Ising model on the rectangular lattice, with J₁, J₂, J₃ and Y

The infinite rectangular lattice consists of the integer points (x, y), with metric R² = x² + 2y². Each site has a spin σ = ±1, and H = Σ J σᵢσⱼ + Σ Y σᵢσⱼσₖσₗ, counting each pair once, with couplings labelled by symmetry class. Y acts on every image of the parallelogram (−1,0), (0,0), (0,1), (1,1) (2 per site).

class | R² | example | pairs per site
1 | 1 | (0,0) to (1,0) | 1
2 | 2 | (0,0) to (0,1) | 1
3 | 3 | (0,0) to (1,1) | 2

Bound the ground-state energy per site, E₀, for (J₁, J₂, J₃, Y) = (4, 3, 2, 1), (−10, −4, 2, 3), (3, −1, 1, 1), (−3, −1, −1, 1) and (3, 2, −1, 1).

With spatial averages C = ⟨σᵢσⱼ⟩ and U = ⟨σᵢσⱼσₖσₗ⟩, the energy per site is E = J₁C₁ + J₂C₂ + 2J₃C₃ + 2YU. An inequality that holds in every state of a small cluster can be averaged over all the cluster's symmetry images. That makes it a linear constraint on these moments in any configuration, periodic or not. Below, a, b, c, … are the values on a cluster's sites, in order, and brackets give the classes of their pairs. Each step adds a constraint that the last optimum violates, and minimizes E again. The steps were picked from a wider search, with the final certificate known.

For (4, 3, 2, 1), E = 4C₁ + 3C₂ + 4C₃ + 2U. Term by term, E ≥ −13 at the moments (C₁, C₂, C₃, U) = (−1, −1, −1, −1).
On the right triangle a (0,0), b (1,0), c (0,1) [ab in class 1; ac in 2; bc in 3], ⟨(a+b+c)²⟩ = 3 + 2C₁ + 2C₂ + 2C₃ ≥ 1, as the sum is odd, so L₁ = 1 + C₁ + C₂ + C₃ ≥ 0. It was −2 at the last optimum; now linear programming gives E ≥ −7 at (−1, 1, −1, −1).
On the parallelogram a (−1,0), b (0,0), c (0,1), d (1,1), add these lines, whose means follow the arrows:
  ac + bd → 2C₃
  abcd → U
Over 2⁴ states the least sum is −1, so L₂ = 1 + 2C₃ + U ≥ 0. It was −2; now E ≥ −6 at (−1, 0, 0, −1).
On the sites of L₂, add:
  ab + cd → 2C₁
  abcd → U
Over 2⁴ states the least sum is −1, so L₃ = 1 + 2C₁ + U ≥ 0. It was −2; now E ≥ −5 at (0, −1, 0, −1).
The certificate is E + 5 = 3L₁ + (1/2)L₂ + (1/2)L₃ + (1 + U), in which no term is negative. From above, a search of periodic cells suggests σ = −1 only where x + 2y ≡ 0, 1 mod 4 (4-site cell). Per cell 2 of 4, 4 of 4 and 4 of 8 pairs are antiparallel, which matches the optimum, so E₀ = −5.
Relative to the ordering energy (a uniformly random configuration’s energy minus this one’s), 5, the gap went 160%, 40%, 20%, 0, and dropping one constraint reopens it to 80% (L₁), 20% (L₂) or 20% (L₃). For general couplings the multipliers are J₂ on L₁, (2J₃ − J₂)/2 on L₂, (J₁ − J₂)/2 on L₃ and (2J₂ + 4Y − J₁ − 2J₃)/2 on (1 + U). Varying J₃ alone, the proof holds for 3/2 ≤ J₃ ≤ 3. Above 3 the structure is beaten by σ = −1 only where x ≡ 0 mod 2 (2-site cell), with moments (−1, 1, −1, 1).

For (−10, −4, 2, 3), E = −10C₁ − 4C₂ + 4C₃ + 6U. With L₁ to L₃, E ≥ −20 at (1, 1, 0, −1).
On the sites of L₁, (b+c−a)² ≥ 1 gives L₄ = 1 − C₁ − C₂ + C₃ ≥ 0. It was −1; now E ≥ −16 at (1, 1, 1, −1).
On the sites of L₂, add:
  −(ab + cd) → −2C₁
  abcd → U
Over 2⁴ states the least sum is −1, so L₅ = 1 − 2C₁ + U ≥ 0. It was −2; now E ≥ −10 at (0, 1, 0, −1).
The certificate is E + 10 = (3/2)L₂ + L₄ + (9/2)L₅ + 3(1 − C₂). Take σ = −1 only where x ≡ 0, 1 mod 4 (4-site cell). Per cell 2 of 4, 0 of 4 and 4 of 8 pairs are antiparallel, which matches the optimum, so E₀ = −10.
Relative to the ordering energy, 10, the gap went 100%, 60%, 0, and dropping one constraint reopens it to 20% (L₄) or 60% (L₅). Dropping just L₂ costs nothing. The simpler choice of σ = −1 only where y ≡ 0 mod 2 (2-site cell) has moments (1, −1, −1, 1), so the certificate's nonzero term is 1 − C₂ = 2, and it lies 3·2 = 6 above the lower bound.

For (3, −1, 1, 1), E = 3C₁ − C₂ + 2C₃ + 2U. With L₁ to L₅, E ≥ −4 at (−1, 1, −1, 1).
The certificate is E + 4 = L₂ + L₃ + (1 + C₁) + (1 − C₂). Take σ = −1 only where x ≡ 0 mod 2 (2-site cell). Per cell 2 of 2, 0 of 2 and 4 of 4 pairs are antiparallel, which matches the optimum, so E₀ = −4.
Relative to the ordering energy, 4, dropping one constraint reopens the gap to 50% (L₃). Dropping just L₂ costs nothing. For general couplings the multipliers are J₃ on L₂, 2Y − J₃ on L₃, J₁ + 2J₃ − 4Y on (1 + C₁) and −J₂ on (1 − C₂). Varying J₃ alone, the proof holds for 1/2 ≤ J₃ ≤ 2. Below 1/2 the structure is beaten by σ = −1 only where x ≡ 0, 1 mod 4 (4-site cell), with moments (0, 1, 0, −1).

For (−3, −1, −1, 1), E = −3C₁ − C₂ − 2C₃ + 2U. With L₁ to L₅, E ≥ −5 at (0, 1, 1, −1).
On the sites of L₁, (a+b−c)² ≥ 1 gives L₆ = 1 + C₁ − C₂ − C₃ ≥ 0. It was −1; now E ≥ −4 at (1, 1, 1, 1).
The certificate is E + 4 = 2L₅ + L₆ + (1 − C₃). Take σ = +1 everywhere. Per cell 0 of 1, 0 of 1 and 0 of 2 pairs are antiparallel, which matches the optimum, so E₀ = −4.
Relative to the ordering energy, 4, the gap went 25%, 0, and dropping one constraint reopens it to 100% (L₅) or 25% (L₆). For general couplings the multipliers are 2Y on L₅, J₁ + 4Y on L₆, −J₁ − J₂ − 4Y on (1 − C₂) and −J₁ − 2J₃ − 4Y on (1 − C₃). Varying J₃ alone, the proof holds for J₃ ≤ −1/2. Above −1/2 the structure is beaten by σ = −1 only where x ≡ 0, 1 mod 4 (4-site cell), with moments (0, 1, 0, −1).

For (3, 2, −1, 1), E = 3C₁ + 2C₂ − 2C₃ + 2U. With L₁ to L₆, E ≥ −6 at (0, −1, 1, −1).
On the sites of L₂, add:
  −(ac + bd) → −2C₃
  abcd → U
Over 2⁴ states the least sum is −1, so L₇ = 1 − 2C₃ + U ≥ 0. It was −2; now E ≥ −5 at (−1, −1, 1, 1).
The certificate is E + 5 = (3/2)L₃ + (1/2)L₇ + 2(1 + C₂) + (1 − C₃). Take σ = −1 only where x + y ≡ 0 mod 2 (2-site cell). Per cell 2 of 2, 2 of 2 and 0 of 4 pairs are antiparallel, which matches the optimum, so E₀ = −5.
Relative to the ordering energy, 5, the gap went 20%, 0, and dropping one constraint reopens it to 20% (L₇). Dropping just L₃ costs nothing. As U = 1 + L₇ − 2(1 − C₃), and U ≤ 1 always, any configuration within ε of E₀ has 1 − 2ε ≤ U ≤ 1.

The searches whose results were kept took 0.7 s.